Beyond T2 with three-electron density matrices: ClOO⁺ with O1–O2–Cl at 165°, (6e, 6o)

The model geometry is Cs, with these bond lengths in Å: O1–O2 1.15; Cl–O2 1.78. Angle: Cl–O2–O1 120°. From there the angle O1–O2–Cl is set to 165°. H is the Coulomb Hamiltonian of 6 electrons in the 6 natural orbitals of a ¹A′ CASSCF/cc-pVDZ solution, with 13 inner orbitals (11 a′, 2 a″) kept full. This finite model is defined by its integrals in double precision, and its lower bounds say nothing about the continuum.

Orbitals (Cs labels; main atomic weights):
1 (a′): σ(O1–O2); O1 2p 47%, O2 2p 44%
2 (a′): σ(Cl–O2); O2 2p 63%, Cl 3p 22%
3 (a″): π(O1–O2); O2 2p 56%, O1 2p 43%
4 (a″): π*(O1–O2); O1 2p 55%, O2 2p 40%
5 (a′): σ*(O1–O2, Cl–O2); Cl 3p 43%, O1 2p 18%, non-valence 17%
6 (a′): σ*(O1–O2, Cl–O2); O2 2p 35%, O1 2p 25%, Cl 3p 17%

The determinant Φ with occupations |222000⟩ lies at −608.5288 hartree. E is H's lowest singlet eigenvalue, in millihartree (mEh) from there, and −E will be called the correlation energy. How much of the gap that the two-electron conditions leave do the four three-electron conditions close, and which of them matter?

Energy bounds are rounded outwards (lower ones down, upper ones up). The gaps and percentages that follow come from the printed numbers, except the last sentence's shares, which are rounded to add up to 100%.

⟨H⟩ is linear in the one- and two-electron density matrices (the moments), so its minimum under conditions that every state obeys is a lower bound, here certified in interval arithmetic. The minimizing moments are called the optimum. With annihilators a, occupations n = a†a and their total N, ⟨B†B⟩ ≥ 0 for any linear combination B of monomials aa (D), a†a† (Q) or a†a (G). For aaa (T1) or a†aa (T2), the three-electron terms cancel in ⟨B†B + BB†⟩ ≥ 0. The moments are spin-invariant, and obey the sum rules ⟨X(N − 6)⟩ = ⟨XS_z⟩ = 0 for X = 1 or a†a.

Full CI (95 ¹A′ functions) gives a state Ψ with the leading weights |222000⟩ 0.919, |220200⟩ 0.038, |202020⟩ 0.0089, |121101⟩ 0.0072, |121110⟩ 0.0068, |202011⟩ 0.0035. Ψ proves E ≤ −151.0813 and is numerically exact, so a lower bound's gap to that is its own slack. With two-electron moments alone:
conditions | E ≥ | gap | gap over −E | seconds
DQG | −160.55 | 9.4687 | 6.3% | 0.09
DQG+T1 | −154.60 | 3.5187 | 2.3% | 0.1
DQG+T1+T2 | −151.724 | 0.6427 | 0.43% | 0.7

T1 and T2 each ask only that a sum of two squares be positive. With three-electron moments as further unknowns, each square can be held positive alone: ⟨B†B⟩ ≥ 0 for B of type aaa (D3) and a†a†a† (Q3), which add up to T1, and a†aa (E3) and a†a†a (F3), which add up to T2. The sum rules, now also with X = a†a†aa, tie the 20 electron triples to the 15 pairs. The unknowns grow from 204 to 1,579, and the new conditions are matrices of these sizes, by spatial symmetry.
operators | a′ | a″
D3, Q3, spin 1/2 | 36 | 34
D3, Q3, spin 3/2 | 8 | 12
E3, F3, spin 1/2 | 112 | 104
E3, F3, spin 3/2 | 44 | 46

Each line below adds some of them to DQG+T1+T2. An eigenvalue is the least value of a condition's mean square over B with coefficients of norm 1, and the last column has those below −10⁻⁵ of the conditions left out, at the optimum found. That optimum is uncertified. Its three-electron moments do not enter ⟨H⟩ and need not be unique, so one violated inequality can sometimes be mended at no cost, even where the whole condition cannot.
added | E ≥ | gap over −E | share of the DQG+T1+T2 gap closed | seconds | eigenvalues
D3 and Q3 | −151.724 | 0.43% | 0% | 4.9 | E3 −0.0043, F3 −0.0045
E3 | −151.1416 | 0.040% | 91% | 6.0 | Q3 −0.00022, F3 −0.00035
F3 | −151.1494 | 0.045% | 89% | 6.9 | D3 −0.00016, E3 −0.00021
E3 and F3 | −151.0984 | 0.011% | 97% | 7.5 | –
all four | −151.0981 | 0.011% | 97% | 8.1 | –

With D3 and Q3, the optimum violates F3, for example on orbitals 1 [σ(O1–O2)], 2 [σ(Cl–O2)] and 5, 6 [σ*(O1–O2, Cl–O2)]. Take B₁ = a†₅↑a†₆↑a₁↓ and B₂ = a†₁↑a†₂↑a₁↓.
rounded mean of | Ψ | optimum
B₁†B₁ = n₁↓(1−n₅↑)(1−n₆↑) = n₁↓ − n₁↓n₅↑ − n₁↓n₆↑ + n₁↓n₅↑n₆↑ | 0.95988 | 0.95925
B₂†B₂ = (1−n₁↑)n₁↓(1−n₂↑) | 0.00056 | 0.00036
B₁†B₂ = n₁↓a†₁↑a†₂↑a₆↑a₅↑ | −0.01917 | −0.01953
In the last column the cross term's size exceeds the Cauchy–Schwarz limit √(0.95925×0.00036) = 0.01858. For B = B₁ + 42B₂, ⟨B†B⟩ = 0.95925 + 1764×0.00036 − 84×0.01953 = −0.04623, against 0.33744 in Ψ. T2 lets this pass, because the optimum's ⟨BB†⟩ is about 13, which makes up for it. Imposing this 2×2 block alone gains next to nothing.

The optima can be compared with Ψ. In this selection, n with no arrow counts both spins, and S is an orbital's spin.
rounded mean of | Ψ | all four | DQG+T1+T2 | DQG
n₁ | 1.970 | 1.970 | 1.969 | 1.966
n₂ | 1.962 | 1.962 | 1.962 | 1.956
n₃ | 1.900 | 1.900 | 1.900 | 1.890
n₄ | 0.100 | 0.100 | 0.101 | 0.111
n₅ | 0.040 | 0.040 | 0.041 | 0.045
n₆ | 0.027 | 0.027 | 0.028 | 0.032
a†₄↑a†₄↓a₃↓a₃↑ | −0.193 | −0.193 | −0.193 | −0.203
a†₅↑a†₅↓a₂↓a₂↑ | −0.096 | −0.096 | −0.096 | −0.112
a†₆↑a†₆↓a₁↓a₁↑ | −0.046 | −0.046 | −0.047 | −0.058
S₃·S₄ | −0.011 | −0.011 | −0.011 | −0.010
S₁·S₆ | −0.005 | −0.005 | −0.005 | −0.006

So −151.0981 ≤ E ≤ −151.0813. The three-electron conditions divide the gap by about 0.6427/0.0168 = 38, for 12 times the run time. What is left is the sum of the certificate's squares in Ψ. In the one found, before rounding, F3 holds 53%, E3 holds 45% and the others 2%.